A waveguide of width 4 with two bulges

x | 0 | 2 | 3 | 6 | 12 | 14 | 20
ceiling | 4 | 7 | 5 | 4 | 3 | 7 | 4
floor | 0 | 1 | 2 | 1 | 0 | 1 | 0

Two hard walls run straight between these heights, and level beyond them. Bound the eigenvalues λₙ of −∇² below the continuum.

Bounds are rounded outwards (lower ones down, upper ones up), and all levels with the potential V are rounded down. Gaps and percentages come from the printed numbers.

The continuum's edge is π²/16 = 0.6168503. A cross-section of width w costs at least V = π²/w², so the lowest level of −f″ + Vf is a lower bound. Trial states f(x) times the local transverse ground state instead see W = V + (π²(a² + ab + b²)/3 + (a − b)²/4)/w², where a and b are the floor's and ceiling's slopes. So every level of −f″ + Wf is an upper bound (Born–Huang).

x | w | a, b | Ww²
0 to 2 | 4 to 6 | 1/2, 3/2 | 25π²/12 + 1/4 = 20.81
2 to 3 | 6 to 3 | 1, −2 | 2π² + 9/4 = 21.99
3 to 6 | 3 | −1/3, −1/3 | 10π²/9 = 10.97
6 to 12 | 3 | −1/6, −1/6 | 37π²/36 = 10.14
12 to 14 | 3 to 6 | 1/2, 2 | 11π²/4 + 9/16 = 27.70
14 to 20 | 6 to 4 | −1/6, −1/2 | 121π²/108 + 1/36 = 11.09

At the energy edge − κ², the solution that decays on the left starts with f′/f = κ. By Sturm, a level lies lower exactly if f has a node or ends with f′/f < −κ. In unit steps, integrate with each step's least V at κ = 0.44, and with its largest W at κ = 0.14. The integration carries unrounded values.

to x | w there | least V | f′/f | largest W | f′/f
1 | 5 | 0.395 | 0.285 | 1.301 | 0.641
2 | 6 | 0.274 | 0.098 | 0.832 | 0.539
3 | 3 | 0.274 | −0.053 | 2.443 | 1.283
4 | 3 | 1.097 | 0.524 | 1.218 | 0.870
5 | 3 | 1.097 | 0.753 | 1.218 | 0.804
6 | 3 | 1.097 | 0.807 | 1.218 | 0.792
7 | 3 | 1.097 | 0.818 | 1.127 | 0.742
8 | 3 | 1.097 | 0.820 | 1.127 | 0.731
9 | 3 | 1.097 | 0.820 | 1.127 | 0.729
10 | 3 | 1.097 | 0.821 | 1.127 | 0.728
11 | 3 | 1.097 | 0.821 | 1.127 | 0.728
12 | 3 | 1.097 | 0.821 | 1.127 | 0.728
13 | 9/2 | 0.487 | 0.490 | 3.078 | 1.526
14 | 6 | 0.274 | 0.220 | 1.368 | 0.964
15 | 17/3 | 0.274 | 0.051 | 0.345 | 0.335
16 | 16/3 | 0.307 | −0.066 | 0.390 | 0.082
17 | 5 | 0.347 | −0.155 | 0.443 | −0.074
18 | 14/3 | 0.395 | −0.218 | 0.509 | −0.178
19 | 13/3 | 0.453 | −0.240 | 0.590 | −0.225
20 | 4 | 0.526 | −0.184 | 0.693 | −0.169

The first ends above −0.44 with no node, so no level is below 0.4232. The second ends below −0.14, so λ₁ ≤ 0.5973. These and finer steps give these levels, where with V only the first is a bound:

step | levels with V | with W
1 | 0.4310, 0.5556 | 0.5954
1/4 | 0.4560, 0.5947 | 0.5662
1/32 | 0.4643, 0.6059 | 0.5581

Cutting off a lead 1.5 widths down with a Robin wall of coefficient κ leaves a tail that costs at least its threshold minus κ². So λₙ is at least the smaller of that and the cut region's n-th level, which finite elements bound by Lehmann–Goerisch. The same functions, with tails that decay at the rate κ, give upper bounds. Binding is the edge minus the upper bound.

n | κ | lower | upper | binding/edge | gap/binding
1 | 0.2913 | 0.531970 | 0.531972 | 13.8% | 0.0024%

Neumann cuts at x = 0 and 20 leave level 2 at or above 0.7753, so exactly one level lies below the edge. Of the binding energy of λ₁, in steps of 1/32, V gives 180%, and W gives 69%. The stepped V also has one spurious level.